Raising a lower bound a few operators at a time: 5 electrons in 5 orbitals of the radical cation of vinyl acetate with its C1–C2 bond stretched to 1.55 Å

C₄H₆O₂⁺, the radical cation of vinyl acetate (SMILES C=COC(C)=O, with its heavy atoms numbered from the left), with its C1–C2 bond stretched from 1.34 to 1.55 Å. Bond lengths in Å: C1–H8 1.08. We keep 5 electrons in 5 delocalized ROHF/6-31G* orbitals of the doublet, named by their main parts, and freeze the other 40. Filled in the mean field: 1 = σ(C1–H8) + σ(C1–C2), 2 = σ(C1–H8) − σ(C1–C2). Half filled: 3 = π(C1–C2). Empty: 4 = σ*(C1–C2) + σ*(C1–H8), 5 = σ*(C1–C2) − σ*(C1–H8).

Let a_p and b_p remove an up and a down electron from orbital p, and E_pq = a_p†a_q + b_p†b_q. Then H = Σ h_pq E_pq + ½ Σ (pq|rs) (E_pq E_rs − δ_qr E_ps) is defined by these rounded integrals, with h_pq = h_qp and (pq|rs) = (qp|rs) = (rs|pq). Any others are set to zero. That can drop small repulsion integrals, apart from their mean field, which we add to h. With that and the rounding, this H is only a model of the active space. Energies are in millihartree.
h11 = −3059, h22 = −2753, h33 = −2312, h44 = −2106, h55 = −1869, h12 = 9, h13 = 2, h14 = −245, h15 = 62, h23 = 9, h24 = −39, h25 = 210, h34 = −2, h45 = −53
(11|11) = 616, (11|22) = 509, (11|33) = 465, (11|44) = 578, (11|55) = 472, (22|22) = 571, (22|33) = 418, (22|44) = 486, (22|55) = 558, (33|33) = 441, (33|44) = 453, (33|55) = 408, (44|44) = 576, (44|55) = 467, (55|55) = 596
(12|12) = 131, (13|13) = 58, (14|14) = 122, (15|15) = 38, (23|23) = 22, (24|24) = 64, (25|25) = 123, (34|34) = 31, (35|35) = 14, (45|45) = 76
(11|12) = −52, (11|14) = 58, (11|15) = −30, (11|24) = 43, (11|25) = −52, (11|45) = 38, (22|12) = 64, (22|13) = −6, (22|14) = 45, (22|23) = −9, (22|24) = −23, (22|25) = −29, (22|45) = −31, (33|12) = −21, (33|14) = 57, (33|15) = −21, (33|24) = 19, (33|25) = −70, (33|35) = 6, (33|45) = 32, (44|12) = −51, (44|14) = 45, (44|15) = −29, (44|24) = 43, (44|25) = −46, (44|45) = 44, (55|12) = 80, (55|13) = −6, (55|14) = 62, (55|15) = 20, (55|23) = −12, (55|24) = −53, (55|25) = −25, (55|45) = −48
(12|14) = 40, (12|15) = 12, (12|23) = −10, (12|24) = −51, (12|25) = 16, (12|45) = −84, (13|34) = 22, (13|35) = −9, (14|15) = 6, (14|24) = −32, (14|25) = −66, (14|45) = −17, (15|24) = −39, (15|25) = 30, (15|45) = −17, (23|34) = 7, (23|35) = −8, (23|45) = 8, (24|25) = −13, (24|45) = 37, (25|35) = −8, (25|45) = −46

E₀ is the lowest energy of this finite-basis H for N↑ = 3 up and N↓ = 2 down electrons. Write u_p = a_p†a_p and d_p = b_p†b_p for the occupations. ⟨H⟩ is linear in the moments, the expectation values of normal-ordered products, which make up the reduced density matrices (RDMs). As H is real, we can take the state to be real, so that a product and its adjoint have the same moment. Minimizing ⟨H⟩ over all values of the moments that meet a chosen set of necessary conditions is a semidefinite program, and gives a lower bound (the variational 2-RDM method, or bootstrap).

The N-representability conditions that we impose are:
- Sum rules: ⟨(N↑ − 3)X⟩ = ⟨(N↓ − 2)X⟩ = 0, where X is 1, a_p†a_q or b_p†b_q.
- Box bounds: a product of occupations has a moment between 0 and 1, and any other moment is within ±0.5.
- ⟨A†A⟩ ≥ 0 for each single operator A that is a product of one or two creators or annihilators.
- The square O†O has ⟨O†O⟩ ≥ 0 for every real combination O of the operators in a chosen basis, so that their moment matrix ⟨A†B⟩ is positive semidefinite. It has a block for each way of changing N↑ and N↓: a†a (with b†b and 1), a†b, b†a, aa, ba, bb, a†a†, a†b†, b†b†, a, b, a† and b†. Complete blocks give the P (pair), Q (hole pair) and G (particle–hole) conditions.

This H is small enough to diagonalize, so we do that first. To make a trial state, we take the main kets of the exact lowest state, and optimize and round their amplitudes. This trial state, which we don't normalize, gives an upper bound. In its kets, pq creates the singlet pair a_p†b_q† + a_q†b_p†, pp creates a_p†b_p†, and a lone p creates a_p†.
ψ = 200|11 22 3⟩ − 14|11 55 3⟩ − 13|22 44 3⟩ − 8|11 44 3⟩ − 5|12 45 3⟩ − 5|13 22 4⟩ − 4|12 44 3⟩ + 3|12 55 3⟩ − 3|14 22 3⟩ − 3|22 55 3⟩ − 2|11 35 2⟩ + 2|11 45 3⟩ + 2|14 25 3⟩ − 2|22 35 1⟩ + 2|44 55 3⟩
Its energy is U ≈ −9318.824, and its correlation energy, counted from its first ket, is 30. The orbitals hold 1.98, 1.98, 1.00, 0.02 and 0.02 electrons. By the gap we mean U minus the lower bound, and by a gain or loss a rise or fall of the lower bound. We also solve with complete blocks beforehand, and use that bound and E₀ to judge our progress and decide when to stop.

We start with these operators in the basis:
Complete blocks: aa, ba, bb
The bound is then −9963.

At each step we look for single operators or small groups that would rule out the current minimizer, and shortlist them, mainly by cheap estimates that use ψ. We try each candidate by solving again, and keep the one that raises the bound most per operator. Those that we show or work through are picked afterwards: the winner, and a sample that favours large gains and violations. Choices are made before rounding, and ties or very near ties are broken arbitrarily. Gains, losses and computed bounds follow from the rounded gaps, so a very small gain or loss shows as zero. Moments, matrix entries, weights and other diagnostics are each rounded from unrounded values, so they can disagree in the last digits, or show as zero when small. Numbers are computed in floating point unless they are called proved. Proved bounds are rounded outwards, and the windows between them come from the printed numbers, as do percentages. By the minimizer we mean the optimal moments, taken near their analytic centre if they aren't unique.

The dual solution is a certificate: it writes ⟨H⟩ as the bound plus nonnegative terms, such as weighted squares. A term's slack is its value in ψ, so the slacks add up to the gap and show where the bound, or ψ, falls short. In a tight certificate, an operator's square can therefore have a large weight only if the operator nearly annihilates ψ. A certificate's split into squares isn't unique, so squares that we quote in different places can come from different splits.

Step 1. The gap is 644. We try 12 candidates, and show 10.
Terms with most slack, taking at most one from each block: the square of b1a2 + 0.85 b2a1 + 0.71 b2a2 − 0.47 b2a4 + … with weight 100 has 221; 256(0.5 + ⟨a1†b1†b2a2⟩) has 129.
(a) The minimizer has ⟨a1†b2†b1a2⟩ = −0.5 (0.00 in ψ; coefficient 262 in ⟨H⟩, counting every term with this moment), ⟨u2b1†b2⟩ = −0.5 (0.00 in ψ; coefficient 128 in ⟨H⟩), ⟨d1a1†a2⟩ = 0.5 (0.00 in ψ; coefficient −104 in ⟨H⟩), ⟨d1⟩ = 0.97, ⟨d2⟩ = 0.91, ⟨u1d1⟩ = 0.96, ⟨u2d1⟩ = 0.97, ⟨u2d2⟩ = 0.90 and ⟨b1†b2⟩ = 0.03. For O = a1†b1 + a2†b1 − a2†b2,
⟨O†O⟩ = [⟨d1⟩ − ⟨u1d1⟩] + [⟨d1⟩ − ⟨u2d1⟩] + [⟨d2⟩ − ⟨u2d2⟩] − 2⟨d1a1†a2⟩ + 2⟨a1†b2†b1a2⟩ − 2[⟨b1†b2⟩ − ⟨u2b1†b2⟩] = 0.01 + 0.00 + 0.01 − 1.00 − 1.00 − 1.06 = −3.04, against 0.02 in ψ.
Adding a1†b1, a2†b1 and a2†b2 gains 223.
(b) The minimizer has ⟨a1†b1†b2a2⟩ = −0.5 (0.00 in ψ; coefficient 262 in ⟨H⟩), ⟨u1⟩ = 1.00, ⟨u1u2⟩ = 1.00 and ⟨d1d2⟩ = 0.88. For O = a2†a1 + b1†b2,
⟨O†O⟩ = [⟨u1⟩ − ⟨u1u2⟩] + [⟨d2⟩ − ⟨d1d2⟩] + 2⟨a1†b1†b2a2⟩ = 0.00 + 0.03 − 1.00 = −0.97, against 0.02 in ψ.
Adding a2†a1 and b1†b2 gains 137.
(c) The minimizer has ⟨u1d2⟩ = 0.91. For O = a1†b2 − a2†b1,
⟨O†O⟩ = [⟨d2⟩ − ⟨u1d2⟩] + [⟨d1⟩ − ⟨u2d1⟩] + 2⟨a1†b1†b2a2⟩ = 0.00 + 0.00 − 1.00 = −1.00, against 0.02 in ψ.
Adding a1†b2 and a2†b1 gains 141.
Gains from other candidates: a1†a2, a3†a2 and b1†b2 → 88; a1†a2, a3†a2 and b2†b1 → 141; a1†a2 and b2†b1 → 131; b1†a1, b1†a2 and b2†a2 → 203; b1†a2 and b2†a1 → 119; a1†b1† and a2†b2† → 139; a1†b2†, a2†b1† and a2†b2† → 269.
We keep a1†b2†, a2†b1† and a2†b2†. Since a2†b2† puts an electron into the nearly full orbital 2, it nearly annihilates ψ, and its square averages to only 0.0067 there. The new certificate has a2†b2† in the square of a1†b2† + 0.87 a2†b1† + 0.86 a2†b2†, with weight 126.

In tables, O combines the new operators, and perhaps some already in the basis, so that its square has a negative average at the minimizer.

Step 2. The gap is 375. We try 27 candidates, and show 8.
Slack in each block or other part of the certificate, leaving out any that rounds to zero: box bounds 148, single operators 4, aa 29, ba 186, bb 6, a†b† 2.
The off-diagonal moments that lower the minimizer's energy most, relative to ψ, are ⟨a1†b1†b2a2⟩ = −0.5 (0.00 in ψ; coefficient 262 in ⟨H⟩), ⟨u2a1†a4⟩ = −0.38 (0.01 in ψ; coefficient 192 in ⟨H⟩), ⟨u1b1†b2⟩ = 0.5 (0.00 in ψ; coefficient −104 in ⟨H⟩) and ⟨d1a1†a4⟩ = −0.31 (0.01 in ψ; coefficient 116 in ⟨H⟩).
The minimizer has ⟨u1b1†b2⟩ = 0.5 (0.00 in ψ; coefficient −104 in ⟨H⟩), ⟨u1⟩ = 1.00, ⟨d1⟩ = 0.98, ⟨d2⟩ = 0.89, ⟨u1d1⟩ = 0.98, ⟨u1d2⟩ = 0.89 and ⟨b1†b2⟩ = 0.00. For O = a1†b1† − a1†b2†,
⟨O†O⟩ = [1 − ⟨u1⟩ − ⟨d1⟩ + ⟨u1d1⟩] + [1 − ⟨u1⟩ − ⟨d2⟩ + ⟨u1d2⟩] − 2[⟨u1b1†b2⟩ − ⟨b1†b2⟩] = 0.00 + 0.00 − 1.00 = −1.00, against 0.01 in ψ.
Adding a1†b1† gains 139.
Other candidates:
add | O | ⟨O†O⟩ | in ψ | gain
a1†a2, b2†b1 | a1†a2 + 0.9 b2†b1 | −0.82 | 0.021 | 105
a2†a1, b1†b2 | a2†a1 + b1†b2 | −1.0 | 0.02 | 112
a1†b2, a2†b1 | a1†b2 − a2†b1 | −1.0 | 0.02 | 115
b1†a2, b2†a1 | b1†a2 − 0.9 b2†a1 | −0.80 | 0.018 | 97
a3†b1† | a2†b2† − a3†b1† | −1.0 | 0.01 | 14
a3†b2† | a2†b1† − a3†b2† | −1.0 | <0.01 | 14
a4†b2† | a2†b1† − 0.8 a4†b2† | −0.29 | 0.007 | 21
We keep a1†b1†. Since a1†b1† puts an electron into the nearly full orbital 1, it nearly annihilates ψ, and its square averages to only 0.0045 there. The new certificate has a1†b1† in the square of a1†b1† + 0.64 a2†b2† − 0.18 a2†b1† − 0.13 a1†b2†, with weight 188, and its cross terms with a1†b1† supply 240 of the coefficient 262 of ⟨a1†b1†b2a2⟩ in ⟨H⟩.

If a square averages to −v at the minimizer, forcing it up to zero should raise the bound by about kv²/2, where k is its stiffness. A new operator often gains more than that, since it allows other squares too. One extra solve gives the stiffness of every square: 1/k = gᵀ(∇²Φ)⁻¹g, where g is the gradient of that average with respect to the independent moments, and Φ = −μ Σ log det is the interior-point solver's barrier, summed over the blocks and scalar inequalities, at the central path's point with μ = gap/200. These estimates can be a poor guide, so we leave them out at steps where box bounds account for much of the gap.

Step 3. The gap is 236.1. We try 27 candidates, and show 12.
Slack by part: box bounds 26, single operators 3, aa 25, ba 172, bb 6, a†b† 4.
(a) The minimizer has ⟨a1†b1†b3a3⟩ = −0.25 (0.00 in ψ; coefficient 116 in ⟨H⟩), ⟨u1⟩ = 0.99, ⟨u3⟩ = 0.82, ⟨d1⟩ = 0.97, ⟨d3⟩ = 0.09, ⟨u1d1⟩ = 0.97 and ⟨u3d3⟩ = 0.09. For O = a1†b1† + 0.7 a3†b3†,
⟨O†O⟩ = [1 − ⟨u1⟩ − ⟨d1⟩ + ⟨u1d1⟩] + 0.49[1 − ⟨u3⟩ − ⟨d3⟩ + ⟨u3d3⟩] + 1.4⟨a1†b1†b3a3⟩ = 0.01 + 0.09 − 0.35 = −0.25, against 0.004 in ψ.
Adding a3†b3† would give the enlarged matrix the lowest eigenvalue −0.22, whose eigenvector's square has stiffness 920, which suggests a gain of 22. It gains 21.3.
(b) The minimizer has ⟨a1†b4†b2a2⟩ = 0.14 (0.00 in ψ; coefficient −102 in ⟨H⟩), ⟨u2d2⟩ = 0.87 (0.99 in ψ), ⟨u2⟩ = 0.98, ⟨d2⟩ = 0.87, ⟨d4⟩ = 0.05 and ⟨u1d4⟩ = 0.04. For O = a1†b4† − 0.9 a2†b2†,
⟨O†O⟩ = [1 − ⟨u1⟩ − ⟨d4⟩ + ⟨u1d4⟩] + 0.81[1 − ⟨u2⟩ − ⟨d2⟩ + ⟨u2d2⟩] − 1.8⟨a1†b4†b2a2⟩ = 0.00 + 0.02 − 0.25 = −0.23, against 0.007 in ψ.
Adding a1†b4† would give eigenvalue −0.17 and stiffness 670, so we expect 10. It gains 10.5.
(c) The minimizer has ⟨a1†b3†b1a3⟩ = −0.27 (0.00 in ψ; coefficient 116 in ⟨H⟩). For O = a1†b1 − a3†b3,
⟨O†O⟩ = [⟨d1⟩ − ⟨u1d1⟩] + [⟨d3⟩ − ⟨u3d3⟩] + 2⟨a1†b3†b1a3⟩ = 0.00 + 0.00 − 0.54 = −0.54, against 0.004 in ψ.
Adding a1†b1 and a3†b3 would give eigenvalue −0.27 and stiffness 980, so we expect 36. They gain 18.5.
Gains from other candidates: a1†a3, a2†a3 and b1†b2 → 8.5; a1†a3 and b1†b3 → 17.5; a1†a2† and a2†a4† → 19.8; a3†b1† → 13.6; a3†b2† → 16.1; a4†b1† → 18.1; a4†b2† → 13.6; a4†b4† → 9.5; a5†b1† → 3.2.
We keep a3†b3†, which puts a pair into π(C1–C2). The new certificate has a3†b3† in the square of a1†b1† + 0.69 a2†b2† + 0.22 a3†b3† − 0.08 a1†b2† + …, with weight 199, and its cross terms with a3†b3† supply 86 of the coefficient 116 of ⟨a1†b1†b3a3⟩ in ⟨H⟩.

Step 4. The gap is 214.8. We try 26 candidates, and show 8.
Terms with most slack: the square of b1a4 + 0.95 b4a1 − 0.6 b2a2 − 0.56 b5a5 + … with weight 97 has 48; the square of a5a4 + 0.78 a5a1 + 0.76 a4a2 − 0.51 a2a1 + … with weight 49 has 13.
Off the diagonal, the energy is lowered most by ⟨u2a1†a4⟩ = −0.39 (0.01 in ψ; coefficient 192 in ⟨H⟩), ⟨d1a1†a4⟩ = −0.23 (0.01 in ψ; coefficient 116 in ⟨H⟩) and ⟨a1†b1†b4a4⟩ = −0.17 (−0.06 in ψ; coefficient 244 in ⟨H⟩).
The minimizer has ⟨a2†b2†b1a4⟩ = 0.17 (0.00 in ψ; coefficient −102 in ⟨H⟩), ⟨u4⟩ = 0.17 (0.01 in ψ), ⟨u2⟩ = 0.99, ⟨d1⟩ = 0.98, ⟨d2⟩ = 0.92, ⟨u2d2⟩ = 0.91 and ⟨u4d1⟩ = 0.15. For O = a2†b2† − a4†b1†,
⟨O†O⟩ = [1 − ⟨u2⟩ − ⟨d2⟩ + ⟨u2d2⟩] + [1 − ⟨u4⟩ − ⟨d1⟩ + ⟨u4d1⟩] − 2⟨a2†b2†b1a4⟩ = 0.00 + 0.00 − 0.34 = −0.34, against 0.010 in ψ.
Adding a4†b1† would give eigenvalue −0.30 and stiffness 520, so we expect 23. It gains 23.3.
Other candidates:
add | lowest eigenvector of the enlarged matrix | eigenvalue −v | eigenvector's square in ψ | k | kv²/2 | gain
b1†a3, b2†a2 | 0.7 b1†a3 + 0.7 b2†a2 | −0.46 | 0.005 | 120 | 13 | 9.3
a1†a2†, a2†a4† | 0.7 a2†a4† − 0.7 a1†a2† | −0.25 | 0.003 | 1200 | 38 | 21.9
a1†b3† | 0.7 a1†b3† − 0.5 a3†b3† − 0.3 a2†b1† − 0.3 a1†b1† + … | −0.27 | 0.004 | 120 | 4.4 | 7.8
a1†b4† | 0.7 a1†b4† − 0.5 a2†b2† + 0.5 a2†b1† + 0.1 a1†b2† + … | −0.19 | 0.003 | 620 | 11 | 9.9
a3†b1† | 0.7 a3†b1† − 0.4 a2†b2† + 0.4 a2†b1† − 0.3 a1†b2† + … | −0.79 | 0.001 | 60 | 19 | 16.2
a3†b2† | 0.7 a3†b2† − 0.5 a2†b1† − 0.5 a2†b2† − 0.2 a1†b2† + … | −0.72 | 0.003 | 82 | 21 | 17.1
a4†b5† | 0.8 a1†b2† + 0.5 a2†b2† + 0.4 a2†b1† − 0.2 a4†b5† + … | −0.019 | 0.015 | 6000 | 1.1 | 2.8
We keep a4†b1†.

Step 5. The gap is 191.5. We try 25 candidates, and show 9.
The minimizer has ⟨u2a1†a4⟩ = −0.25 (0.01 in ψ; coefficient 192 in ⟨H⟩), ⟨u1⟩ = 0.99, ⟨u2⟩ = 0.99, ⟨u4⟩ = 0.08, ⟨u1u2⟩ = 0.99, ⟨u2u4⟩ = 0.07 and ⟨a1†a4⟩ = −0.07. For O = a1†a2† − a2†a4†,
⟨O†O⟩ = [1 − ⟨u1⟩ − ⟨u2⟩ + ⟨u1u2⟩] + [1 − ⟨u2⟩ − ⟨u4⟩ + ⟨u2u4⟩] − 2[⟨a1†a4⟩ − ⟨u2a1†a4⟩] = 0.01 + 0.00 − 0.36 = −0.35, against 0.007 in ψ.
Adding a1†a2† and a2†a4† would give eigenvalue −0.18 and stiffness 1300, so we expect 21. They gain 15.1.
Other candidates:
add | eigenvector | −v | in ψ | k | kv²/2 | gain
a1†a3, b1†b3 | 0.7 a1†a3 + 0.7 b1†b3 | −0.19 | 0.004 | 1000 | 18 | 11.4
a1†b1, a3†b3 | 0.7 a1†b1 − 0.7 a3†b3 | −0.19 | 0.002 | 1000 | 18 | 11.9
a1†b3† | 0.7 a1†b3† − 0.5 a3†b3† − 0.3 a1†b1† − 0.3 a2†b1† + … | −0.30 | 0.004 | 110 | 5.0 | 8.2
a1†b4† | 0.7 a1†b4† − 0.5 a2†b2† + 0.4 a2†b1† + 0.3 a1†b2† + … | −0.22 | 0.002 | 880 | 21 | 26.1
a2†b4† | 0.7 a2†b4† − 0.5 a1†b2† − 0.4 a2†b2† + 0.3 a1†b1† + … | −0.24 | 0.005 | 990 | 29 | 19.7
a3†b1† | 0.7 a3†b1† − 0.4 a2†b2† + 0.4 a2†b1† − 0.4 a1†b2† + … | −0.84 | 0.001 | 52 | 18 | 14.1
a3†b5† | 0.7 a2†b2† + 0.5 a2†b1† − 0.4 a3†b5† − 0.3 a1†b1† + … | −0.025 | 0.0039 | 320 | 0.1 | 0.4
a5†b5† | 0.8 a2†b2† + 0.4 a1†b1† + 0.4 a1†b2† + 0.2 a5†b5† + … | −0.029 | 0.013 | 9900 | 4.2 | 7.4
We keep a1†b4†. The new certificate has a1†b4† in the square of a1†b4† + 0.31 a4†b1† − 0.17 a2†b2† + 0.14 a1†b2† + …, with weight 288, and its cross terms with a1†b4† supply −99 of the coefficient −102 of ⟨a1†b4†b2a2⟩ in ⟨H⟩.

Step 6. The gap is 165.4. We try 25 candidates, and show 10.
(a) The minimizer has ⟨a2†b1†b2a3⟩ = 0.5 (0.00 in ψ; coefficient −20 in ⟨H⟩), ⟨u3⟩ = 0.91, ⟨d1⟩ = 0.95, ⟨u2u3⟩ = 0.90 and ⟨d1d2⟩ = 0.92. For O = a2†a3 − b2†b1,
⟨O†O⟩ = [⟨u3⟩ − ⟨u2u3⟩] + [⟨d1⟩ − ⟨d1d2⟩] − 2⟨a2†b1†b2a3⟩ = 0.01 + 0.03 − 1.00 = −0.96, against 0.02 in ψ.
Adding a2†a3 and b2†b1 would give eigenvalue −0.48 and stiffness 180, so we expect 21. They gain 9.0.
(b) The minimizer has ⟨a1†a2⟩ = 0.24 (0.00 in ψ; coefficient 18 in ⟨H⟩), ⟨u1⟩ = 0.98, ⟨u2⟩ = 0.99, ⟨d4⟩ = 0.04, ⟨u1d4⟩ = 0.02, ⟨u2d4⟩ = 0.03 and ⟨d4a1†a2⟩ = 0.01. For O = a1†b4† + a2†b4†,
⟨O†O⟩ = [1 − ⟨u1⟩ − ⟨d4⟩ + ⟨u1d4⟩] + [1 − ⟨u2⟩ − ⟨d4⟩ + ⟨u2d4⟩] + 2[⟨d4a1†a2⟩ − ⟨a1†a2⟩] = 0.00 + 0.00 − 0.46 = −0.46, against 0.011 in ψ.
Adding a2†b4† would give eigenvalue −0.28 and stiffness 260, so we expect 10. It gains 17.8.
(c) The minimizer has ⟨d1a2†a3⟩ = −0.5 (0.00 in ψ; coefficient 0 in ⟨H⟩), ⟨u2d1⟩ = 0.95, ⟨u3d1⟩ = 0.89 and ⟨a2†a3⟩ = 0.00. For O = a2†b1† + a3†b1†,
⟨O†O⟩ = [1 − ⟨u2⟩ − ⟨d1⟩ + ⟨u2d1⟩] + [1 − ⟨u3⟩ − ⟨d1⟩ + ⟨u3d1⟩] + 2[⟨d1a2†a3⟩ − ⟨a2†a3⟩] = 0.01 + 0.03 − 1.00 = −0.96, against less than 0.01 in ψ.
Adding a3†b1† would give eigenvalue −0.87 and stiffness 49, so we expect 19. It gains 14.3.
Gains from other candidates: a2†a1 and a2†a4 → 13.8; b1†a3 and b2†a2 → 8.8; a1†a2† and a2†a4† → 15.0; a1†b5† → 0.3; a3†b2† → 16.1; a5†b2† → 2.1; a5†b5† → 8.3.
We keep a2†b4†.

Step 7. The gap is 147.6. We try 23 candidates, and show 9.
Terms with most slack: the square of b2a4 + 0.84 b4a4 + 0.8 b4a5 + 0.52 b5a4 + … with weight 145 has 26; the square of a4a2 + 0.83 a5a4 − 0.36 a2a1 + 0.22 a5a1 + … with weight 82 has 11.
Off the diagonal, the energy is lowered most by ⟨u2a1†a4⟩ = −0.24 (0.01 in ψ; coefficient 192 in ⟨H⟩), ⟨a2†b1†b2a4⟩ = 0.21 (0.00 in ψ; coefficient −102 in ⟨H⟩), ⟨a1†b3†b1a3⟩ = −0.19 (0.00 in ψ; coefficient 116 in ⟨H⟩) and ⟨a2†b2†b5a5⟩ = −0.15 (−0.07 in ψ; coefficient 246 in ⟨H⟩).
The minimizer has ⟨d1a2†a3⟩ = −0.5 (0.00 in ψ; coefficient 0 in ⟨H⟩), ⟨u2⟩ = 0.98, ⟨u3⟩ = 0.88, ⟨d1⟩ = 0.95, ⟨u2d1⟩ = 0.95, ⟨u3d1⟩ = 0.86 and ⟨a2†a3⟩ = 0.01. For O = a2†b1† + a3†b1†,
⟨O†O⟩ = [1 − ⟨u2⟩ − ⟨d1⟩ + ⟨u2d1⟩] + [1 − ⟨u3⟩ − ⟨d1⟩ + ⟨u3d1⟩] + 2[⟨d1a2†a3⟩ − ⟨a2†a3⟩] = 0.02 + 0.03 − 1.02 = −0.97, against less than 0.01 in ψ.
Adding a3†b1† would give eigenvalue −0.76 and stiffness 73, so we expect 21. It gains 13.7.
Other candidates:
add | eigenvector | −v | in ψ | k | kv²/2 | gain
a2†a3, b1†b2, b2†b1 | 0.7 a2†a3 − 0.5 b1†b2 − 0.5 b2†b1 | −0.68 | 0.009 | 130 | 30 | 15.4
b1†a3, b2†a2 | 0.7 b1†a3 + 0.7 b2†a2 | −0.47 | 0.005 | 180 | 20 | 9.0
a1†a2†, a2†a4† | 0.7 a2†a4† − 0.7 a1†a2† | −0.20 | 0.003 | 1400 | 28 | 15.9
a2†b5† | 0.7 a2†b5† + 0.5 a2†b2† + 0.3 a2†b1† + 0.3 a1†b1† + … | −0.10 | 0.005 | 310 | 1.6 | 2.8
a3†b2† | 0.7 a3†b2† − 0.5 a2†b1† − 0.5 a2†b2† − 0.2 a1†b2† + … | −0.75 | 0.003 | 76 | 21 | 15.9
a4†b2† | 0.7 a4†b2† − 0.6 a2†b1† + 0.4 a1†b1† − 0.08 a2†b2† + … | −0.23 | 0.005 | 890 | 24 | 15.2
a5†b1† | 0.7 a5†b1† + 0.5 a1†b2† + 0.4 a2†b2† − 0.3 a2†b1† + … | −0.10 | 0.005 | 290 | 1.5 | 2.2
a5†b4† | 0.6 a2†b1† + 0.5 a1†b2† − 0.5 a2†b4† − 0.2 a5†b4† + … | −0.031 | 0.024 | 4200 | 2.0 | 5.2
We keep a3†b2†. The new certificate has a3†b2† in the square of a3†b2† − 0.96 a2†b1† − 0.74 a2†b2† + 0.63 a3†b3† + …, with weight 10, and its cross terms with a3†b2† supply −14 of the coefficient −18 of ⟨d2a2†a3⟩ in ⟨H⟩.

Step 8. The gap is 131.7. We try 21 candidates, and show 10.
Slack by part: box bounds 8, single operators 3, aa 20, ba 88, bb 6, a†b† 7.
(a) The minimizer has ⟨a2†b1†b2a4⟩ = 0.21 (0.00 in ψ; coefficient −102 in ⟨H⟩), ⟨u2⟩ = 0.98, ⟨u4⟩ = 0.09, ⟨d1⟩ = 0.95, ⟨d2⟩ = 0.94, ⟨u2d1⟩ = 0.95 and ⟨u4d2⟩ = 0.07. For O = a2†b1† − a4†b2†,
⟨O†O⟩ = [1 − ⟨u2⟩ − ⟨d1⟩ + ⟨u2d1⟩] + [1 − ⟨u4⟩ − ⟨d2⟩ + ⟨u4d2⟩] − 2⟨a2†b1†b2a4⟩ = 0.02 + 0.04 − 0.42 = −0.36, against 0.009 in ψ.
Adding a4†b2† would give eigenvalue −0.23 and stiffness 850, so we expect 22. It gains 14.4.
(b) The minimizer has ⟨u2d2⟩ = 0.93 (0.99 in ψ) and ⟨a2†b2†b5a5⟩ = −0.15 (−0.07 in ψ; coefficient 246 in ⟨H⟩). For A = a2†b2†, B = a1†b1† and C = a5†b5†,
⟨A†A⟩ = 1 − ⟨u2⟩ − ⟨d2⟩ + ⟨u2d2⟩ = 0.019
⟨A†B⟩ = ⟨a1†b1†b2a2⟩ = −0.013, ⟨B†B⟩ = 1 − ⟨u1⟩ − ⟨d1⟩ + ⟨u1d1⟩ = 0.014
⟨A†C⟩ = ⟨a2†b2†b5a5⟩ = −0.147, ⟨B†C⟩ = ⟨a1†b1†b5a5⟩ = −0.05, ⟨C†C⟩ = 1 − ⟨u5⟩ − ⟨d5⟩ + ⟨u5d5⟩ = 0.93
So O = A + 0.7B + 0.2C has ⟨O†O⟩ = −0.028, against 0.021 in ψ.
Adding a5†b5† would give eigenvalue −0.028 and stiffness 8300, so we expect 3.3. It gains 7.7.
Gains from other candidates: a2†a1 and a2†a4 → 13.6; a1†b1 and a3†b3 → 13.1; a1†a2† and a2†a4† → 15.8; a2†b3† → 8.9; a3†b1† → 9.3; a3†b4† → 3.8; a5†b1† → 2.4; a5†b4† → 5.1.
We keep a4†b2†. The new certificate has a4†b2† in the square of a2†b1† − 0.84 a4†b2† − 0.65 a1†b1† + 0.46 a2†b2† + …, with weight 49, and its cross terms with a4†b2† supply −83 of the coefficient −102 of ⟨a2†b1†b2a4⟩ in ⟨H⟩.

Step 9. The gap is 117.3. We try 22 candidates, and show 10.
(a) The minimizer has ⟨a2†a3⟩ = −0.24 (0.00 in ψ; coefficient 18 in ⟨H⟩), ⟨u2⟩ = 0.98, ⟨u3⟩ = 0.93, ⟨d3⟩ = 0.06, ⟨u2d3⟩ = 0.06, ⟨u3d3⟩ = 0.03 and ⟨d3a2†a3⟩ = 0.02. For O = a2†b3† − a3†b3†,
⟨O†O⟩ = [1 − ⟨u2⟩ − ⟨d3⟩ + ⟨u2d3⟩] + [1 − ⟨u3⟩ − ⟨d3⟩ + ⟨u3d3⟩] − 2[⟨d3a2†a3⟩ − ⟨a2†a3⟩] = 0.02 + 0.04 − 0.52 = −0.46, against 0.009 in ψ.
Adding a2†b3† would give eigenvalue −0.35 and stiffness 120, so we expect 7.4. It gains 10.8.
(b) The minimizer has ⟨u2a1†a4⟩ = −0.16 (0.01 in ψ; coefficient 192 in ⟨H⟩), ⟨u1⟩ = 0.99, ⟨u4⟩ = 0.05, ⟨u1u2⟩ = 0.97, ⟨u2u4⟩ = 0.03 and ⟨a1†a4⟩ = −0.01. For O = a1†a2† − a2†a4†,
⟨O†O⟩ = [1 − ⟨u1⟩ − ⟨u2⟩ + ⟨u1u2⟩] + [1 − ⟨u2⟩ − ⟨u4⟩ + ⟨u2u4⟩] − 2[⟨a1†a4⟩ − ⟨u2a1†a4⟩] = 0.00 + 0.00 − 0.30 = −0.30, against 0.007 in ψ.
Adding a1†a2† and a2†a4† would give eigenvalue −0.15 and stiffness 1400, so we expect 16. They gain 11.5.
(c) The minimizer has ⟨a1†b3†b1a3⟩ = −0.24 (0.00 in ψ; coefficient 116 in ⟨H⟩), ⟨u1u3⟩ = 0.92 and ⟨d1d3⟩ = 0.06. For O = a1†a3 + b1†b3,
⟨O†O⟩ = [⟨u3⟩ − ⟨u1u3⟩] + [⟨d3⟩ − ⟨d1d3⟩] + 2⟨a1†b3†b1a3⟩ = 0.01 + 0.00 − 0.48 = −0.47, against 0.008 in ψ.
Adding a1†a3 and b1†b3 would give eigenvalue −0.23 and stiffness 1000, so we expect 26. They gain 16.2.
Gains from other candidates: a1†b1 and a3†b3 → 16.5; a1†b5† → 2.1; a2†b5† → 2.9; a3†b1† → 8.9; a3†b4† → 3.9; a3†b5† → 0.5; a4†b4† → 9.9.
We keep a2†b3†. The new certificate has a2†b3† in the square of a2†b3† + 0.52 a3†b2† − 0.28 a1†b2† − 0.22 a2†b2† + …, with weight 36, and its cross terms with a2†b3† supply 37 of the coefficient 44 of ⟨a2†b3†b2a3⟩ in ⟨H⟩.

Step 10. The gap is 106.5. We try 19 candidates, and show 6.
Terms with most slack: the square of b5a5 − 0.64 b4a5 − 0.61 b5a4 − 0.47 b3a1 + … with weight 228 has 18; the square of a4a2 + 0.64 a5a4 − 0.25 a2a1 − 0.13 a5a2 + … with weight 145 has 10; 16(0.5 − ⟨a2†b2†b1a3⟩) has 8.
Off the diagonal, the energy is lowered most by ⟨u2a1†a4⟩ = −0.16 (0.01 in ψ; coefficient 192 in ⟨H⟩), ⟨a1†b1†b4a4⟩ = −0.15 (−0.06 in ψ; coefficient 244 in ⟨H⟩), ⟨a2†b2†b5a5⟩ = −0.15 (−0.07 in ψ; coefficient 246 in ⟨H⟩) and ⟨a1†b3†b1a3⟩ = −0.18 (0.00 in ψ; coefficient 116 in ⟨H⟩).
add | eigenvector | −v | in ψ | k | kv²/2 | gain
a2†a3, b1†b2 | 0.7 b1†b2 − 0.7 a2†a3 | −0.49 | 0.009 | 200 | 24 | 7.7
a2†b1, a3†b2 | 0.7 a2†b1 + 0.7 a3†b2 | −0.49 | 0.004 | 200 | 24 | 7.8
a3†b1† | 0.7 a3†b1† − 0.7 a2†b2† − 0.2 a1†b2† − 0.08 a1†b4† + … | −0.50 | 0.004 | 130 | 16 | 8.3
a4†b4† | 0.8 a1†b1† + 0.5 a2†b2† − 0.3 a1†b2† + 0.2 a4†b4† + … | −0.035 | 0.013 | 9400 | 5.8 | 10.1
a4†b5† | 0.7 a1†b2† + 0.6 a2†b1† + 0.2 a2†b2† − 0.2 a4†b5† + … | −0.024 | 0.016 | 5100 | 1.5 | 4.4
a5†b5† | 0.8 a2†b2† + 0.4 a1†b1† + 0.3 a1†b2† + 0.2 a5†b5† + … | −0.027 | 0.013 | 14000 | 5.1 | 8.3
We keep a4†b4†.

Step 11. The gap is 96.4. We try 18 candidates, and show 8.
Slack by part: box bounds 10, single operators 4, aa 16, ba 54, bb 5, a†b† 7.
add | eigenvector | −v | in ψ | k | kv²/2 | gain
a2†a3, b1†b2 | 0.7 b1†b2 − 0.7 a2†a3 | −0.49 | 0.009 | 250 | 30 | 7.8
a3†a2, b2†b1 | 0.7 b2†b1 − 0.7 a3†a2 | −0.45 | 0.005 | 220 | 22 | 7.0
a2†b1, a3†b2 | 0.7 a2†b1 + 0.7 a3†b2 | −0.50 | 0.004 | 230 | 29 | 7.9
a1†b3† | 0.7 a1†b3† − 0.6 a3†b3† − 0.2 a1†b1† + 0.2 a2†b2† + … | −0.26 | 0.004 | 72 | 2.4 | 3.1
a3†b1† | 0.7 a3†b1† − 0.7 a2†b2† − 0.2 a1†b2† − 0.06 a1†b4† + … | −0.52 | 0.003 | 110 | 15 | 8.1
a3†b4† | 0.7 a1†b4† − 0.7 a3†b4† + 0.06 a1†b2† + 0.05 a2†b4† + … | −0.24 | 0.003 | 100 | 2.9 | 2.2
a4†b5† | 0.7 a1†b2† + 0.6 a2†b1† − 0.2 a4†b1† − 0.2 a4†b5† + … | −0.023 | 0.015 | 5800 | 1.5 | 4.2
a5†b5† | 0.8 a2†b2† + 0.3 a1†b1† + 0.3 a2†b1† + 0.2 a5†b5† + … | −0.026 | 0.011 | 18000 | 6.1 | 8.1
We keep a3†b1†.

Step 12. The gap is 88.3. We try 18 candidates.
As a check, we then solve for each operator not yet in block a†b†, with these gains: a1†b3† → 15.8; a1†b5† → 2.2; a2†b5† → 2.8; a3†b4† → 2.2; a3†b5† → 1.3; a4†b3† → 0.7; a4†b5† → 4.3; a5†b1† → 3.0; a5†b2† → 1.5; a5†b3† → 0.3; a5†b4† → 5.1; a5†b5† → 8.2.
The best of these is also the best of our candidates. We keep a1†b3†.

Step 13. The gap is 72.5. We try 17 candidates, and show 10.
(a) The minimizer has ⟨u2b2†b5⟩ = −0.06 (0.01 in ψ; coefficient −58 in ⟨H⟩), ⟨b2†b5⟩ = 0.035 (0.010 in ψ; coefficient 420 in ⟨H⟩), ⟨d2⟩ = 0.96, ⟨d5⟩ = 0.03, ⟨u2d2⟩ = 0.96 and ⟨u2d5⟩ = 0.01. For O = a2†b2 − 0.9 a2†b5,
⟨O†O⟩ = [⟨d2⟩ − ⟨u2d2⟩] + 0.81[⟨d5⟩ − ⟨u2d5⟩] − 1.8[⟨b2†b5⟩ − ⟨u2b2†b5⟩] = 0.000 + 0.016 − 0.171 = −0.155, against 0.007 in ψ.
Adding a2†b2 and a2†b5 would give eigenvalue −0.083 and stiffness 520, so we expect 1.8. They gain 1.7.
(b) The minimizer has ⟨a2†b2†b5a5⟩ = −0.16 (−0.07 in ψ; coefficient 246 in ⟨H⟩) and ⟨u2d2⟩ = 0.963 (0.988 in ψ). For A = a2†b2†, B = a2†b1† and C = a5†b5†,
⟨A†A⟩ = 1 − ⟨u2⟩ − ⟨d2⟩ + ⟨u2d2⟩ = 0.014
⟨A†B⟩ = −⟨b1†b2⟩ + ⟨u2b1†b2⟩ = −0.007, ⟨B†B⟩ = 1 − ⟨u2⟩ − ⟨d1⟩ + ⟨u2d1⟩ = 0.02
⟨A†C⟩ = ⟨a2†b2†b5a5⟩ = −0.157, ⟨B†C⟩ = ⟨a2†b1†b5a5⟩ = −0.03, ⟨C†C⟩ = 1 − ⟨u5⟩ − ⟨d5⟩ + ⟨u5d5⟩ = 0.96
So O = A + 0.4B + 0.2C has ⟨O†O⟩ = −0.018, against 0.017 in ψ.
Adding a5†b5† would give eigenvalue −0.027 and stiffness 17000, so we expect 6.2. It gains 8.6.
(c) The minimizer has ⟨a2†b2†b1a5⟩ = −0.070 (0.00 in ψ; coefficient 32 in ⟨H⟩), ⟨u2⟩ = 0.98, ⟨u5⟩ = 0.04, ⟨d1⟩ = 0.97 and ⟨u5d1⟩ = 0.02. For O = a5†b1† + 0.9 a2†b2†,
⟨O†O⟩ = [1 − ⟨u5⟩ − ⟨d1⟩ + ⟨u5d1⟩] + 0.81[1 − ⟨u2⟩ − ⟨d2⟩ + ⟨u2d2⟩] + 1.8⟨a2†b2†b1a5⟩ = 0.010 + 0.016 − 0.126 = −0.100, against 0.013 in ψ.
Adding a5†b1† would give eigenvalue −0.081 and stiffness 320, so we expect 1.0. It gains 2.2.
Gains from other candidates: a2†a1 and a2†a4 → 9.0; a1†a2† and a2†a4† → 10.2; a1†a3† and a3†a4† → 8.6; a2†b5† → 4.3; a3†b4† → 0.1; a4†b3† → 0.5; a5†b2† → 0.9.
We keep a5†b5†. To see why a2†b2† and a5†b5† go together, note that a2†b2†|11 55 3⟩ = a5†b5†|11 22 3⟩. These kets have amplitudes −14 and 200 in ψ, so they cancel in a2†b2† + 0.07 a5†b5†. Its square averages to 0.0018 in ψ, against 0.0067 for a2†b2† alone. The new certificate has a5†b5† in the square of a2†b2† + 0.41 a1†b1† + 0.27 a1†b2† + 0.15 a5†b5† + …, with weight 384, and its cross terms with a5†b5† supply 115 of the coefficient 246 of ⟨a2†b2†b5a5⟩ in ⟨H⟩.

Step 14. The gap is 63.9. We try 16 candidates, and show 6.
Slack by part: single operators 3, aa 15, ba 32, bb 6, a†b† 8.
Terms with most slack: the square of b4a5 + 0.95 b5a4 − 0.45 b5a2 − 0.43 b2a5 + … with weight 227 has 13; the square of a4a2 + 0.64 a5a4 − 0.2 a2a1 − 0.12 a5a2 + … with weight 170 has 8.
Off the diagonal, the energy is lowered most by ⟨u2a1†a4⟩ = −0.12 (0.01 in ψ; coefficient 192 in ⟨H⟩), ⟨u3b2†b5⟩ = 0.13 (0.01 in ψ; coefficient −140 in ⟨H⟩), ⟨a1†b1†b4a4⟩ = −0.13 (−0.06 in ψ; coefficient 244 in ⟨H⟩) and ⟨a2†b2†b5a5⟩ = −0.12 (−0.07 in ψ; coefficient 246 in ⟨H⟩).
add | eigenvector | −v | in ψ | k | kv²/2 | gain
a2†a1, a2†a4 | 0.7 a2†a1 − 0.7 a2†a4 | −0.12 | 0.006 | 1600 | 12 | 8.7
a1†a2†, a2†a4† | 0.7 a2†a4† − 0.7 a1†a2† | −0.13 | 0.003 | 1600 | 14 | 10.0
a1†a3†, a3†a4† | 0.7 a1†a3† + 0.7 a3†a4† | −0.12 | <0.001 | 1500 | 11 | 8.8
a2†b5† | 0.7 a2†b5† + 0.6 a2†b2† + 0.3 a1†b1† + 0.2 a2†b1† + … | −0.11 | 0.005 | 470 | 2.8 | 4.1
a3†b4† | 0.6 a3†b4† − 0.5 a1†b2† − 0.4 a2†b1† − 0.4 a2†b2† + … | −0.016 | 0.0045 | 190 | <0.1 | 0.1
a5†b2† | 0.7 a5†b2† + 0.4 a2†b1† + 0.3 a1†b2† + 0.3 a2†b2† + … | −0.074 | 0.0049 | 230 | 0.6 | 1.4
We keep a1†a2† and a2†a4†. The new certificate has a2†a4† in the square of a2†a4† − 0.6 a1†a2†, with weight 93, and its cross terms with a2†a4† supply 112 of the coefficient 192 of ⟨u2a1†a4⟩ in ⟨H⟩.

Step 15. The gap is 53.9. We try 24 candidates, and show 7.
add | eigenvector | −v | in ψ | k | kv²/2 | gain
b1†a2, b2†a1, b2†a5 | 0.7 b2†a5 − 0.7 b1†a2 − 0.4 b2†a1 | −0.074 | 0.0049 | 270 | 0.7 | 1.3
a1†a4† | 0.7 a1†a4† − 0.7 a1†a2† + … | −0.050 | 0.0006 | 450 | 0.6 | 0.7
a4†a5† | a1†a2† − 0.2 a4†a5† + 0.05 a2†a4† | −0.016 | 0.020 | 5300 | 0.7 | 0.7
a2†b5† | 0.7 a2†b5† + 0.6 a2†b2† + 0.3 a1†b1† + 0.2 a2†b1† + … | −0.10 | 0.005 | 490 | 2.5 | 3.7
a5†b1† | 0.7 a5†b1† + 0.6 a2†b2† − 0.3 a1†b1† − 0.2 a2†b1† + … | −0.094 | 0.0048 | 390 | 1.7 | 2.8
a5†b2† | 0.7 a5†b2† + 0.4 a2†b1† + 0.4 a1†b2† + 0.3 a1†b1† + … | −0.083 | 0.0050 | 200 | 0.7 | 1.6
a5†b4† | 0.8 a2†b1† + 0.6 a1†b2† + 0.2 a2†b2† − 0.1 a5†b4† + … | −0.019 | 0.012 | 14000 | 2.5 | 4.3
We keep a5†b4†.

Step 16. The gap is 49.6. We try 24 candidates, and show 7.
add | eigenvector | −v | in ψ | k | kv²/2 | gain
a1†a2, a1†a4, a1†a5 | 0.7 a1†a2 + 0.5 a1†a4 − 0.5 a1†a5 | −0.075 | 0.0052 | 300 | 0.8 | 0.9
a1†b2, a2†b2, a2†b5 | 0.7 a2†b5 − 0.6 a2†b2 − 0.4 a1†b2 | −0.076 | 0.0037 | 820 | 2.4 | 3.2
a1†a4† | 0.7 a1†a4† − 0.7 a1†a2† + … | −0.054 | 0.0006 | 460 | 0.7 | 0.8
a2†b5† | 0.7 a2†b5† + 0.6 a2†b2† + 0.3 a1†b1† + 0.2 a2†b1† + … | −0.085 | 0.0040 | 520 | 1.9 | 3.5
a3†b4† | 0.6 a3†b4† − 0.4 a1†b2† − 0.4 a2†b2† − 0.3 a2†b1† + … | −0.0095 | 0.0025 | 210 | <0.1 | 0.2
a4†b5† | 0.7 a1†b2† + 0.5 a2†b1† − 0.3 a4†b2† − 0.1 a4†b5† + … | −0.019 | 0.013 | 9700 | 1.8 | 3.8
a5†b1† | 0.7 a5†b1† + 0.5 a2†b2† − 0.4 a1†b1† − 0.2 a2†b1† + … | −0.088 | 0.0052 | 440 | 1.7 | 2.9
We keep a4†b5†.

Steps 17 to 20, showing only what we keep:
step | gap | add | O | ⟨O†O⟩ | in ψ | gain
17 | 45.8 | a2†b5† | a2†b5† + 0.9 a2†b2† | −0.11 | 0.009 | 4.1
18 | 41.7 | a5†b1† | a5†b1† + 0.9 a2†b2† | −0.10 | 0.013 | 3.9
19 | 37.8 | a1†b5† | a1†b5† + 0.9 a2†b2† | −0.12 | 0.011 | 3.3
20 | 34.5 | a4†a5† | a1†a2† − 0.1 a4†a5† | −0.011 | 0.0080 | 1.8

Step 21. The gap is 32.7. We try 17 candidates, and show 5.
Slack by part: single operators 4.3, aa 2.3, ba 10.7, bb 4.6, a†a† 2.4, a†b† 8.4.
Off the diagonal, the energy is lowered most by ⟨a1†b1†b4a4⟩ = −0.11 (−0.06 in ψ; coefficient 244 in ⟨H⟩), ⟨a2†b2†b5a5⟩ = −0.12 (−0.07 in ψ; coefficient 246 in ⟨H⟩), ⟨a2†b1†b4a5⟩ = 0.12 (0.03 in ψ; coefficient −132 in ⟨H⟩) and ⟨a1†b2†b5a4⟩ = 0.11 (0.03 in ψ; coefficient −132 in ⟨H⟩).
Gains from some candidates: a1†a2 and a1†a4 → 1.2; a1†a4† → 1.3; a1†a5† → 0.3; a2†a3† and a3†a4† → 1.3; a3†a5† → 0.1.
A larger group can help where its members can't. So when progress is slow, we may also add many of a block's operators at once, and repeatedly drop those that the certificate needs least. Of the groups along the way that are small enough for one step (never over 14) and keep over 15% of the gain that the pruning starts with, we take the one that gains most per operator. Blocks that are hardly violated or lack fewer than four operators are left out. A dash means that the operators added gain too little to be worth pruning, or that pruning left no such group.
block | lowest eigenvalue if complete | missing operators | gain from all | group left by pruning | its gain | per operator
a†a | −0.17 | 51 | 28.8 | a1†a4, a4†a1, a5†a2, b1†b4, b2†b5, b4†b1 | 14.0 | 2.3
a†b | −0.048 | 25 | 6.3 | a1†b1, a1†b4, a1†b5, a2†b4, a2†b5, a3†b3, a4†b1, a4†b2, a5†b1, a5†b2 | 4.9 | 0.49
b†a | −0.040 | 25 | 3.7 | b1†a4, b1†a5, b2†a2, b2†a4, b2†a5, b3†a3, b4†a1, b4†a2, b4†a5, b5†a1, b5†a2 | 3.2 | 0.29
a†a† | −0.11 | 7 | 2.6 | – | – | –
a†b† | −0.051 | 5 | 2.1 | – | – | –
We keep a1†a4, a4†a1, a5†a2, b1†b4, b2†b5 and b4†b1.

Step 22. The gap is 18.70. We try 30 candidates, and show 4.
Terms with most slack: the square of b2a5 − b4a5 − 0.83 b5a4 − 0.65 b4a4 + … with weight 118 has 2.2; the square of a2†b1† + 0.85 a1†b2† − 0.69 a1†b1† + 0.38 a4†b1† + … with weight 158 has 1.6.
Off the diagonal, the energy is lowered most by ⟨a2†b1†b4a5⟩ = 0.068 (0.035 in ψ; coefficient −132 in ⟨H⟩), ⟨a1†b1†b4a4⟩ = −0.082 (−0.065 in ψ; coefficient 244 in ⟨H⟩) and ⟨a2†b2†b5a5⟩ = −0.087 (−0.069 in ψ; coefficient 246 in ⟨H⟩).
Gains from some candidates: a1†a2 → 0.74; a4†b4 and a5†b5 → 1.13; b1†a5, b2†a1 and b2†a2 → 0.36; a5†b2† → 0.82.
We again try pruning whole blocks.
block | lowest eigenvalue if complete | missing operators | gain from all | group left by pruning | its gain | per operator
a†a | −0.15 | 45 | 14.79 | a4†a2, a5†a1, u5, b1†b5, b2†b4, b5†b2 | 5.99 | 1.00
a†b | −0.039 | 25 | 8.34 | a1†b1, a1†b4, a1†b5, a2†b2, a2†b4, a2†b5, a3†b1, a3†b3, a3†b4, a4†b1, a4†b2, a4†b4, a5†b1, a5†b2 | 6.87 | 0.49
b†a | −0.043 | 25 | 4.23 | b1†a4, b1†a5, b2†a2, b2†a4, b2†a5, b3†a3, b4†a1, b4†a2, b4†a5, b5†a1, b5†a2 | 3.55 | 0.32
a†a† | −0.14 | 7 | 2.98 | a1†a3†, a1†a4†, a2†a3†, a2†a5†, a3†a4† | 2.47 | 0.49
a†b† | −0.046 | 5 | 1.89 | – | – | –
We keep a4†a2, a5†a1, u5, b1†b5, b2†b4 and b5†b2.

Steps 23 to 26, showing only what we keep:
step | gap | add | O | ⟨O†O⟩ | in ψ | gain
23 | 12.71 | a5†b2† | a2†b1† + a5†b2† | −0.074 | 0.0063 | 1.04
24 | 11.67 | a1†a2 | a1†a2 + a1†a4 | −0.12 | 0.013 | 0.90
25 | 10.77 | a2†a5 | a2†a5 − 0.9 a1†a4 − 0.1 b4†b1 + 0.1 b5†b2 | −0.014 | 0.0006 | 0.80
26 | 9.97 | a4†b3† | a3†b1† + 0.6 a1†b3† + 0.1 a4†b3† | −0.0073 | 0.0072 | 0.66

With 39 operators added, the bound is −9328.13 and the gap is 9.31. We stop here to keep the program small.

To judge what completing one block would gain, we can add up kv²/2 over the negative eigenvectors that it would have at the last minimizer:
block | lowest eigenvalue | Σ kv²/2 | gain
a†a | −0.13 | 0.77 | 5.45
a†b | −0.038 | 0.48 | 3.51
b†a | −0.015 | 0.88 | 1.77
a†a† | −0.12 | 0.27 | 1.51
a†b† | −0.036 | 0.06 | 0.72
b†b† | 0 | 0 | 0.00
Completing every block, which gives all of P, Q and G, would leave a gap of 1.338. Adding the T1 and T2 conditions as well, ⟨O†O + OO†⟩ ≥ 0 for every cubic O, would leave 0.407.

A cheaper search takes the candidate with the highest score per operator at each step, without trying the others. Let −v be the lowest eigenvalue that the candidate's block would have at the minimizer, and s the average in ψ of that eigenvector's square. From the same start, each score picks up to 13 operators, and stops sooner if it finds no candidate that fits. These are its picks, and the gap after each:
By the violation v: a1†b1, a2†b1 and a2†b2 → 421; a1†b2 → 241.8; a3†b2 → 234.2; a3†b1 → 216.8; a3†b3 → 187.4; a2†b4 → 175.9; a1†b3 → 166.0; a4†b2 → 150.7; a4†b1 → 130.5; a1†b4 → 113.9; a3†b4 → 113.6.
By the relative violation v/(v + s): a1†b3 and a2†b3 → 640; a3†b4 → 640; a3†b5 → 640; a3†b1 → 629; a3†b2 → 625; a2†b2 → 619; a1†b1 → 529; a3†b3 → 517; a2†b1 → 367; a1†b2 → 173.6; a2†b4 → 162.7; a1†b4 → 146.7.
By their product v²/(v + s): a1†b1, a2†b1 and a2†b2 → 421; a1†b2 → 241.8; a3†b2 → 234.2; a3†b1 → 216.8; a3†b3 → 187.4; a2†b4 → 175.9; a1†b3 → 166.0; a1†b4 → 150.2; a1†a2† and a2†a4† → 123.8; a1†a3† → 123.5.
The search above left 88.3 after 13 operators.

The sum-of-squares certificate for the conditions that we chose, rounded to rational numbers and verified in exact arithmetic, proves E₀ ≥ −9328.14. These are some of its main squares:
weight | operator | slack
422 | b2†b5 − 0.55 b1†b4 + 0.29 a2†a5 + 0.26 b1†b5 + … | 0.5
364 | a2†b2† + 0.36 a1†b1† + 0.24 a2†b1† + 0.21 a1†b2† + … | 0.3
338 | a1†a4 + 0.24 b1†b4 + 0.18 u5 − 0.09 b2†b4 + … | 0.4
310 | b5a5 − 0.31 b5a4 − 0.27 b4a5 + 0.24 b4a4 + … | 0.2
279 | b2†b4 − 0.83 b1†b4 − 0.7 b1†b5 − 0.12 a1†a2 + … | 0.4
214 | b4a4 − 0.2 b4a1 + 0.18 b2a4 + 0.15 b5a4 + … | 0.2

With the trial state, we have proved −9328.14 ≤ E₀ ≤ −9318.82, a window of 9.32, or 31% of ψ's correlation energy. Our earlier diagonalization gave E₀ ≈ −9319.23, so the lower bound is off by 8.91 and the upper by 0.41.